Particular solutions in a notched pentagon

The vertices are A(0, 0), B(4, 3), C(7, 7), D(3, 6) and E(0, 6), anticlockwise. Enclose the lowest eigenvalues of the continuum −∇² with hard walls.

Bounds are rounded outwards (lower ones down, upper ones up), and the relative error ε is rounded up.

In polar coordinates about a corner, with θ = 0 on the next side and continuous across the polygon, write [ν] = J_ν(1.03r) sin νθ. If ν is a multiple of 180°/angle, this vanishes on both adjacent sides. The sum u of the terms below solves −∇²u = 1.03²u exactly, and is fitted to be small on the walls. Every fit starts from an accurate finite-element estimate of the level.

corner | angle | terms | r, θ at (2, 4) | value there
A | 53.13° | −2.08[3.388] | 4.472, 26.6° | −0.872
B | 163.74° | 1.25[1.099] − 0.74[2.199] − 0.38[3.298] + 0.07[4.397] + 1.1[5.497] | 2.236, 100.3° | 0.841
C | 39.09° | −0.66[4.604] | 5.831, 16.9° | −0.247
D | 194.04° | 0.66[0.928] + 1.47[1.855] − 0.2[2.783] − 1.28[3.711] − 0.87[4.638] + 1.53[5.566] | 2.236, 63.4° | 0.984
E | 90° | 0.6[2] − 1.5[4] | 2.828, 45.0° | 0.290

side | u at its midpoint, corner by corner | proved bound on its size along the side
AB | −0.0455 + 0.6265 − 0.5791 = 0.0019 | 0.018
BC | 0.1302 − 0.4584 + 0.3380 = 0.0098 | 0.016
CD | 0.4694 − 0.2498 − 0.2301 = −0.0105 | 0.014
DE | −0.2130 + 0.1337 + 0.0740 = −0.0053 | 0.016
EA | 0.0551 − 0.0003 − 0.0414 = 0.0134 | 0.020

On the disc of radius 2 about (2, 4), the angular mean of u is 0.996 J₀(1.03r), whose square integrates to 0.996²π×2²(J₀² + J₁²), with J₀ = 0.189 and J₁ = 0.572 at the rim. So ‖u‖ ≥ 2.12. Then ε = (wall maximum)√area/‖u‖ ≤ 0.020√23/2.12 ≤ 0.046, and Moler–Payne puts a level between 1.03²/(1 ± ε), in [1.014, 1.113]. It is λ₁, since finite elements prove λ₂ ≥ 2.11. Longer sums, with the wavenumber refitted, give:

terms | relative error ε | lower | upper | time
16 | 0.022 | 1.042 | 1.090 | 0.2 s
24 | 0.00095 | 1.0638 | 1.0659 | 0.3 s
32 | 2.8×10⁻⁵ | 1.064819 | 1.064880 | 0.4 s
40 | 4.1×10⁻⁶ | 1.0648453 | 1.0648542 | 0.5 s
48 | 3.2×10⁻⁷ | 1.06484940 | 1.06485009 | 0.5 s

With one corner left out and all 32 terms placed at the others, ε is 0.037 without D (ν = 0.928), 0.028 without B (ν = 1.099), 0.00012 without A (ν = 3.388), 9.5×10⁻⁵ without E (ν = 2) and 1.9×10⁻⁵ without C (ν = 4.604).

Higher levels are enclosed in the same way, and numbered by finite-element bounds on their neighbours.

level | the one before ≤ | the next ≥ | ε, 48 terms | enclosure
2 | 1.07 | 2.81 | 3.6×10⁻⁶ | 2.135039 to 2.135055
3 | 2.14 | 3.46 | 6.6×10⁻⁶ | 2.843580 to 2.843618
4 | 2.85 | 4.37 | 1.6×10⁻⁵ | 3.51118 to 3.51130